Quantum energy of scalar vibrations on the bow-tie lattice at T = 1/2

The infinite bow-tie lattice has sites A and B in each cell (r₁,r₂). The bonds are A–A(1,0), A–B, A–B(−1,0), A–B(0,−1), A–B(−1,−1) and their translates, where a bare letter means cell 0. Each site has one displacement u, with mass 1 and a pinning energy (1/2)u². Bonds have energy ½κ(u − u′)², with κ = 1 on every bond. With ħ and Boltzmann's constant 1, bound W, the excess of the quantum over the classical mean energy per mode.

Bounds are rounded outwards (lower ones down, upper ones up), and the gaps between them come from the printed numbers. The factor by which the site weights grow is rounded up to a multiple of 1/2.

W is the mean of g = T(y coth y − 1), y = √x, over the eigenvalues x = ω² of D, the matrix of force constants. As a sum of 2Tx/(x + ν²) over Matsubara frequencies ν, g(x) has derivatives of alternating sign. The absolute entries of D map the site weights (3, 2) to (35, 22), at most 12 times as much, so x ≤ 12, and pinning gives x ≥ 1.

Summing the squares in a row of Dᵏ gives the diagonal of D²ᵏ.
At A, D²: 7² + 6×1² = 55; D⁴: 55² + 2×12² + 4×11² + 2×2² + 10×1² = 3815; D⁶: 453² + 2×120² + 4×101² + 2×34² + 2×17² + 8×15² + 4×3² + 4×2² + 10×1² = 279565.
At B, D²: 5² + 4×1² = 29; D⁴: 29² + 4×11² + 4×2² + 8×1² = 1349; D⁶: 189² + 4×101² + 2×32² + 2×30² + 8×15² + 4×3² + 2×2² + 12×1² = 82229; D⁸: 1349² + 4×887² + 2×368² + 2×322² + 8×165² + 4×64² + 2×38² + 4×19² + 8×18² + 2×6² + 4×4² + 6×2² + 12×1² = 5686373.

For k = 0, 1, …, the moments mₖ = ⟨xᵏ⟩ begin 1, 6, 42, 321, 2582, 21411, 180897, 1546628. The means of (12 − x)xᵏ begin 6, 30, 183, 1270, 9573, 76035. Those of (x − 1)xᵏ begin 5, 36, 279, 2261, 18829, 159486, and with both factors 24, 153, 1087, 8303.

A Gauss, Radau or Lobatto rule replaces the spectrum by a few weighted nodes with the same moments up to order K, fixing none, one or both ends of x's range as nodes. The others are the roots of a polynomial that is orthogonal under the weight which vanishes at those ends. The rule integrates a Hermite interpolant of g, whose remainder has one sign, so rules with a node at 1 give lower bounds and the others upper bounds.
K = 1: Lobatto gives (6/11) g(1) + (5/11) g(12) ≈ 0.08537 + 0.56157, so W ≥ 0.646.
   Gauss gives g(6), so W ≤ 0.744.
K = 2: Radau gives (6/31) g(1) + (25/31) g(36/5) ≈ 0.03029 + 0.68890, so W ≥ 0.7191.
   Radau gives (6/7) g(5) + (1/7) g(12) ≈ 0.5519 + 0.1765, so W ≤ 0.7284.
K = 3: Lobatto gives (6/43) g(1) + (512/645) g(51/8) + (1/15) g(12) ≈ 0.02184 + 0.61815 + 0.08236, so W ≥ 0.7223.
   Gauss, from the roots of 2x² − 23x + 54, gives 0.44923 g((23 − √97)/4) + 0.55077 g((23 + √97)/4) ≈ 0.20493 + 0.51892, so W ≤ 0.7239.
K = 4: Radau, from the roots of 99x² − 1261x + 3555, gives (147/2393) g(1) + 0.47830 g(4.2121) + 0.46027 g(8.5253) ≈ 0.00961 + 0.26813 + 0.44574, so W ≥ 0.72348.
   Radau, from the roots of 66x² − 710x + 1537, gives 0.38662 g(3.0032) + 0.593943 g(7.75439) + (49/2521) g(12) ≈ 0.16330 + 0.53633 + 0.02401, so W ≤ 0.72364.
K = 5: Lobatto, from the roots of 2679x² − 32961x + 88790, gives 0.053088 g(1) + 0.450057 g(3.98358) + 0.491339 g(8.31989) + 0.0055155 g(12) ≈ 0.008309 + 0.241004 + 0.467385 + 0.006814, so W ≥ 0.723512.
   Gauss, from the roots of 21x³ − 330x² + 1499x − 1875, gives 0.170639 g(2.06956) + 0.41776 g(4.9778) + 0.411604 g(8.66688) ≈ 0.052064 + 0.268031 + 0.403439, so W ≤ 0.723534.

Gaps are relative to the last row's midpoint, W ≈ 0.724.
K | W ≥ | W ≤ | gap/W
6 | 0.7235276 | 0.7235302 | 0.00036%
7 | 0.72352832 | 0.72352873 | 5.7×10⁻⁵%
These rules and 20 exact moments took 0.03 s. The Wigner–Kirkwood series begins 1 − 7/15 + 107/315 − 1291/4725 ≈ 0.5998. Over a range of T, K = 7 gives:
T | W ≥ | W ≤
2 | 0.243024 | 0.243025
1 | 0.450515 | 0.450516
1/2 | 0.723528 | 0.723529
1/4 | 0.945421 | 0.945456
1/8 | 1.06934 | 1.06946

Taking diagonal elements on B alone, with moments 1, 5, 29, 189, 1349, 10293, …, bounds its kinetic energy per coordinate: 0.56481405 ≤ ⟨p²/2m⟩ ≤ 0.56481422, where classically it is 1/4.